An electron on a dipole of charges ±1 at a separation of 2.5: a moment bootstrap for the energy, and which identities to add

An electron moves around two fixed point charges on the z axis: A, of charge 1, at z = −1.25, and B, of charge −1, at z = 1.25. Its distances are a from A and b from B. E is the ground-state energy. In atomic units, without the constant Coulomb energy between A and B,
  H = −∇²/2 + V, with V = 1/b − 1/a.
A large variational calculation gives E ≈ −0.143582 (computed), and the continuum starts at 0. The task is to prove a lower bound without a basis set.

The configurations are |a − b| ≤ 2.5 ≤ a + b. Let c = (a² + b² − 6.25)/(2ab), the cosine of the angle between the directions to A and B. The lowest state is unique and has no nodes, so it is a function of a and b. With Δ = ∇²,
  |∇a|² = 1, |∇b|² = 1, ∇a·∇b = c, Δa = 2/a, Δb = 2/b.

Let ψ be the lowest state, ⟨X⟩ the mean of X with weight |ψ|², and g = ∇ ln ψ. For any function f, ⟨f(H − E)⟩ = 0, which after integrating by parts reads
  ⟨f|g|²/2 + f(V − E) − Δf/4⟩ = 0.
For any vector field Y, integrating by parts gives
  ⟨Y·g + div Y/2⟩ = 0,
where div(h∇v) = ∇h·∇v + hΔv. Here Y and ∇f must stay bounded near the charges, have no jumps, and grow at most like a power, so that no boundary term is left. The bootstrap keeps a few of these identities, forgets that they come from a wave function, and allows any probability distribution of the configuration and of g that satisfies them. The bound is the lowest energy of any allowed distribution. An identity that this distribution already satisfies can't improve it alone. One that it violates may not either, if other distributions tie with it. To prove a bound, add the identities with multipliers, so that f and Y become sums. Completing the square in g gives
  ⟨f(V − E) − Δf/4 + div Y/2 − |Y|²/(2f)⟩ ≤ 0, provided that f ≥ 0.
So if the function in these brackets is nowhere negative with E₀ in place of E, then (E − E₀)⟨f⟩ ≥ 0, and E ≥ E₀. “Proved” means that this was verified rigorously for all configurations by Bernstein subdivision. Proved bounds are rounded down, and the gaps and their percentages come from the bounds and E as printed. Limits are for ε → 0⁺, and a vanishing probability can still add to a mean that is large there. The distributions are rounded, so they meet even the kept identities only to within about 3% of their terms.

Each round scans a list of 30 simple identities for single additions, taking each f with its matching Y. It also looks for groups, by adding all the identities up to some degree and, if they gain, dropping the least useful in turn. It sets aside additions that gain too little, are numerically doubtful, or would bring more than 6 new identities or 17 in all. Of the rest it keeps the one with the largest estimate of ln(old gap/new gap)/(n + 1), even if another has a better bound. Here n is the number of identities added, and the gap is to the computed E. Any other additions shown are picked afterwards, and only if their bounds are worse and don't nearly tie. The tests on the distributions also come afterwards, and play no part in the choice.

Start with (1), (2) and (3):
  (1) f = 1: ⟨|g|²⟩/2 + ⟨1/b⟩ − ⟨1/a⟩ − E = 0.
  (2) Y = ∇a: ⟨∇a·g⟩ + ⟨1/a⟩ = 0.
  (3) Y = ∇b: ⟨∇b·g⟩ + ⟨1/b⟩ = 0.
With f = 1 and Y = 1.012∇a − 0.2∇b, E ≥ −0.332 is proved, which leaves a gap of 0.19 to the computed E.

Round 1. Some of the candidate identities:
  (4) f = b²: ⟨b²|g|²⟩/2 − 3/2 − ⟨b²/a⟩ + ⟨b⟩ − E⟨b²⟩ = 0.
  (5) Y = b²∇a: ⟨b²∇a·g⟩ + ⟨b²/a⟩ + ⟨bc⟩ = 0.
  (6) Y = b²∇b: ⟨b²∇b·g⟩ + 2⟨b⟩ = 0.
  (7) f = ab: ⟨ab|g|²⟩/2 − ⟨a/b⟩/2 − ⟨b/a⟩/2 + ⟨a⟩ − ⟨b⟩ − ⟨c⟩/2 − E⟨ab⟩ = 0.
  (8) Y = ab∇a: ⟨ab∇a·g⟩ + 3⟨b⟩/2 + ⟨ac⟩/2 = 0.
  (9) Y = ab∇b: ⟨ab∇b·g⟩ + 3⟨a⟩/2 + ⟨bc⟩/2 = 0.
  (10) f = b: ⟨b|g|²⟩/2 − ⟨1/b⟩/2 + 1 − ⟨b/a⟩ − E⟨b⟩ = 0.
Adding identities to those kept so far would give (computed):
  (4), (5) and (6): E ≥ −0.169
  (7), (8) and (9): E ≥ −0.171
  (10): E ≥ −0.167
Keep (10). With f = 1 + 0.12b and Y = 1.33∇a − 0.16∇b, E ≥ −0.168 is proved, which leaves a gap of 0.024.
The allowed distribution with the lowest energy is about this one (computed), which no wave function has:
  probability 0.76 at a = 1.6, b = 4.1 (on the axis, on the side of A), with g = −0.891∇a + 0.11∇b
  probability 0.24 at a = 0.58, b = 1.92 (between A and B, on the side of A), with g = −1.08∇a + 0.13∇b

Round 2. Some of the candidate identities, tested on this distribution with E = −0.168:
  (11) Y = a∇a: ⟨a∇a·g⟩ + 3/2 = 0.
    Here the left side is −1.12 + 1.50 ≈ 0.38.
  (12) Y = b∇a: ⟨b∇a·g⟩ + ⟨b/a⟩ + ⟨c⟩/2 = 0.
    Here the left side is −2.99 + 2.74 + 0.26 ≈ 0.01.
  (13) Y = b∇b: ⟨b∇b·g⟩ + 3/2 = 0.
    Here the left side is −1.88 + 1.50 ≈ −0.38.
  (14) f = a: ⟨a|g|²⟩/2 − ⟨1/a⟩/2 − 1 + ⟨a/b⟩ − E⟨a⟩ = 0.
    Here the left side is 0.47 − 0.44 − 1.00 + 0.37 + 0.23 ≈ −0.37.
Adding identities to those kept so far would give (computed):
  (11): E ≥ −0.1604
  (12), (13) and (14): E ≥ −0.1540
  (13): E ≥ −0.1642
Keep (12), (13) and (14). Leaving one of them out would give, for example (computed):
  (12) and (13) alone: E ≥ −0.1616
  (12) and (14) alone: E ≥ −0.1595
With f = 1 − 0.07a + 0.79b and Y = (1.87 + 0.43b)∇a + (0.02 − 0.07b)∇b, E ≥ −0.1544 is proved, which leaves a gap of 0.011.
The allowed distribution with the lowest energy is about this one (computed), which no wave function has:
  probability 0.68 at a = 1.38, b = 3.53 (on the side of A), with g = −0.918∇a + 0.062∇b
  probability 0.22 at a = 0.515, b = 1.985 (between A and B, on the side of A), with g = −1.08∇a + 0.047∇b
  probability 0.1 at a = 5.5, b = 3 (on the axis, on the side of B), with g = −1.06∇a + 0.064∇b

Round 3. Some of the candidate identities, tested on this distribution with E = −0.1544:
  (11) as above.
    Here the left side is −1.49 + 1.50 ≈ 0.01.
  (15) Y = a∇b: ⟨a∇b·g⟩ + ⟨a/b⟩ + ⟨c⟩/2 = 0.
    Here the left side is −1.08 + 0.51 + 0.22 ≈ −0.35.
  (16) f = b³: ⟨b³|g|²⟩/2 − 3⟨b⟩ − ⟨b³/a⟩ + ⟨b²⟩ − E⟨b³⟩ = 0.
    Here the left side is 13.7 − 9.4 − 25.5 + 10.2 + 5.3 ≈ −5.7.
  (17) Y = b³∇a: ⟨b³∇a·g⟩ + ⟨b³/a⟩ + 3⟨b²c⟩/2 = 0.
    Here the left side is −30.5 + 25.5 + 10.6 ≈ 5.6.
  (18) Y = b³∇b: ⟨b³∇b·g⟩ + 5⟨b²⟩/2 = 0.
    Here the left side is −21.8 + 25.6 ≈ 3.8.
  (4) as above.
    Here the left side is 4.18 − 1.50 − 7.99 + 3.14 + 1.58 ≈ −0.59.
  (19) f = a²: ⟨a²|g|²⟩/2 − 3/2 + ⟨a²/b⟩ − ⟨a⟩ − E⟨a²⟩ = 0.
    Here the left side is 2.02 − 1.50 + 1.40 − 1.60 + 0.68 ≈ 1.00.
  (7) as above.
    Here the left side is 2.21 − 0.25 − 1.32 + 1.60 − 3.14 − 0.22 + 0.80 ≈ −0.32.
  (8) as above.
    Here the left side is −4.77 + 4.71 + 0.61 ≈ 0.55.
  (9) as above.
    Here the left side is −3.72 + 2.40 + 0.93 ≈ −0.39.
Adding identities to those kept so far would give (computed):
  (11): no gain (meaning under about 1% of what is left to gain)
  (15): E ≥ −0.1534
  (16), (17) and (18): E ≥ −0.1539
  (4), (7), (11), (15) and (19): E ≥ −0.1500
  (7), (8) and (9): no gain
Keep (4), (7), (11), (15) and (19). Leaving one of them out would give, for example (computed):
  (4), (11), (15) and (19) alone: E ≥ −0.1527
  (4), (7), (11) and (15) alone: E ≥ −0.1522
With f = 1 + 0.095a + 0.26b − 0.026a² + 0.044ab − 0.018b² and Y = (1.318 + 0.18a + 0.13b)∇a + (−0.094 − 0.14a − 0.004b)∇b, E ≥ −0.1503 is proved, which leaves a gap of 0.0067.

Round 4. Some of the candidate identities:
  (20) Y = a²∇b: ⟨a²∇b·g⟩ + ⟨a²/b⟩ + ⟨ac⟩ = 0.
Adding identities to those kept so far would give (computed):
  (6): no gain
  (16), (17) and (18): E ≥ −0.1459
  (20): no gain
  (5): no gain
Keep (16), (17) and (18). Leaving one of them out would give, for example (computed):
  (16) and (17) alone: E ≥ −0.1470
With f = 1 + 0.004a + 0.2688b − 0.015a² + 0.023ab − 0.059b² + 0.0027b³ and Y = (1.48704 + 0.05a − 0.041b − 0.0005b³)∇a + (−0.14909 − 0.084a − 0.013b + 0.0007b³)∇b, E ≥ −0.1461 is proved, which leaves a gap of 0.0025.
The allowed distribution with the lowest energy is left out, because once rounded it would make an addition that gains look useless.

Round 5. Some of the candidate identities:
  (21) Y = a²∇a: ⟨a²∇a·g⟩ + 2⟨a⟩ = 0.
Adding identities to those kept so far would give (computed):
  (5) and (6): E ≥ −0.14493
  (5): E ≥ −0.14582
  (9): E ≥ −0.14568
  (20): E ≥ −0.14558
  (21): E ≥ −0.14566
  (6): E ≥ −0.14538
Keep (5) and (6). With f = 1 + 0.01a + 0.6444b − 0.017a² + 0.03ab − 0.178b² + 0.0125b³ and Y = (1.71806 + 0.075a + 0.19b − 0.095b² + 0.0088b³)∇a + (0.0311 − 0.095a − 0.218b + 0.05b² − 0.003b³)∇b, E ≥ −0.14499 is proved, which leaves a gap of 0.0014.

With 17 identities, the gap is 0.75% of the first one, and 0.98% of the binding energy.